A sum of squares for a compass model on an infinite three-leg ladder

Each site has a spin ½ with Pauli matrices X, Y, Z, and a string is a product of these. H is the sum of h over all shifts of the site numbers by multiples of 3. Enclose the ground-state energy per cell, e₀, for
  (a) h = −X₁X₂ − 4Z₁Z₄ − Y₂Y₃ − 4Z₂Z₅ − 4X₃X₆
  (b) h = −Z₁Z₂ − X₁X₄ − Y₂Y₃ − 2X₂X₅ − 4X₃X₆

Bounds are rounded outwards (lower ones down, upper ones up). Unless stated otherwise, percentages come from the rounded numbers as printed.

(a) Giving each term its own lowest eigenvalue, e₀ ≥ −14. The aim is to write the energy as a constant plus squares A†A, whose means cannot be negative. H is unchanged by shifts. Average the ground state over them, and write ≃ between operators that then have equal means. In A†A, two strings with real coefficients leave a cross term only if they commute, and a relative factor i reverses that. Take
  A₁ = 6 − 6Z₂Z₅ − X₄X₅ − iZ₂X₅Y₆
    A₁†A₁ = 74 − 72Z₂Z₅ − 12X₄X₅ − 12Y₅Y₆ ≃ 74 − 72Z₂Z₅ − 12X₁X₂ − 12Y₂Y₃
  A₂ = 6 − 6X₃X₆ + iX₃Y₅Z₆
    A₂†A₂ = 73 − 72X₃X₆ − 12Y₅Y₆ ≃ 73 − 72X₃X₆ − 12Y₂Y₃
  A₃ = 6 − 6Z₁Z₄ + iY₁X₂Z₄
    A₃†A₃ = 73 − 72Z₁Z₄ − 12X₁X₂
Let W = A₁†A₁ + 2A₂†A₂ + 2A₃†A₃, and compare it with the energy term by term:
operator | coefficient in W | in 36h
X₁X₂ | −12 + 2·(−12) = −36 | −36
Z₁Z₄ | 2·(−72) = −144 | −144
Y₂Y₃ | −12 + 2·(−12) = −36 | −36
Z₂Z₅ | −72 | −144
X₃X₆ | 2·(−72) = −144 | −144
1 | 74 + 2·73 + 2·73 = 366 | 0
So 36h ≃ W − 366 − 72Z₂Z₅. As ⟨W⟩ ≥ 0 and no string's mean exceeds 1 in size, e₀ ≥ (−366 − 72)/36 = −73/6 ≥ −12.1667.

For an upper bound, take the uniform mixture with Z₁Z₄ = Z₂Z₅ = X₃X₆ = 1, repeated every three sites. Only products of the fixed strings have nonzero means, so ⟨X₁X₂⟩ = ⟨Y₂Y₃⟩ = 0. This gives ⟨h⟩ = −4 − 4 − 4 = −12.

Hence −12.1667 ≤ e₀ ≤ −12, a gap of 1.4% of the trial energy's depth below the spectrum's mean (at 0). A ring of 12 sites gives −12.063 (uncertified). Of the unrounded lower bound's slack in that ring, in shares rounded to add up, the squares in turn hold 28%, 28%, 28%, and the leftover terms 16%.

(b) Term by term, e₀ ≥ −9. Average as before. Take
  A₁ = 4 − 4X₃X₆ − Y₅Y₆
    A₁² = 33 − 32X₃X₆ − 8Y₅Y₆ ≃ 33 − 32X₃X₆ − 8Y₂Y₃
  A₂ = 5 − Z₁Z₂ − X₁X₄ − 4X₂X₅ − Z₄Z₅
    A₂² = 44 − 10Z₁Z₂ − 10X₁X₄ − 40X₂X₅ − 10Z₄Z₅ + 2Z₁Z₂Z₄Z₅ + 8X₁X₂X₄X₅ ≃ 44 − 20Z₁Z₂ − 10X₁X₄ − 40X₂X₅ + 2Z₁Z₂Z₄Z₅ + 8X₁X₂X₄X₅
  A₃ = Z₁Z₂ − 4Z₄Z₅ + 4iY₄Z₅X₇
    A₃†A₃ = 33 − 8Z₁Z₂Z₄Z₅ − 32X₄X₇ ≃ 33 − 8Z₁Z₂Z₄Z₅ − 32X₁X₄
Let W = 10A₁² + 4A₂² + A₃†A₃:
operator | in W | in 80h
Z₁Z₂ | 4·(−20) = −80 | −80
X₁X₄ | 4·(−10) − 32 = −72 | −80
Y₂Y₃ | 10·(−8) = −80 | −80
X₂X₅ | 4·(−40) = −160 | −160
X₃X₆ | 10·(−32) = −320 | −320
Z₁Z₂Z₄Z₅ | 4·2 − 8 = 0 | 0
X₁X₂X₄X₅ | 4·8 = 32 | 0
1 | 10·33 + 4·44 + 33 = 539 | 0
So 80h ≃ W − 539 − 8X₁X₄ − 32X₁X₂X₄X₅. Thus e₀ ≥ (−539 − 8 − 32)/80 = −7.2375.

For an upper bound, take the state (unnormalized, with Z = 1 on ↑), repeated every three sites:
  6|↑↑↑⟩ + 6|↑↑↓⟩ + 5|↑↓↑⟩ + 5|↑↓↓⟩ + 5|↓↑↑⟩ + 5|↓↑↓⟩ + 6|↓↓↑⟩ + 6|↓↓↓⟩ on sites 1, 2 and 3, with ⟨X₁⟩ = ⟨X₂⟩ = 60/61, ⟨X₃⟩ = 1, ⟨Z₁Z₂⟩ = 11/61, ⟨Y₂Y₃⟩ = 0
A term's mean is the product of its parts' means in the blocks. This gives ⟨h⟩ = −11/61 − (60/61)·(60/61) − 2·(60/61)·(60/61) − 4 ≤ −7.0827.

Hence −7.2375 ≤ e₀ ≤ −7.0827, a gap of 2.2% of the trial energy's depth below the spectrum's mean (at 0). A ring of 12 sites gives −7.129. The squares hold 63%, 16%, 15%, and the leftover terms 6%.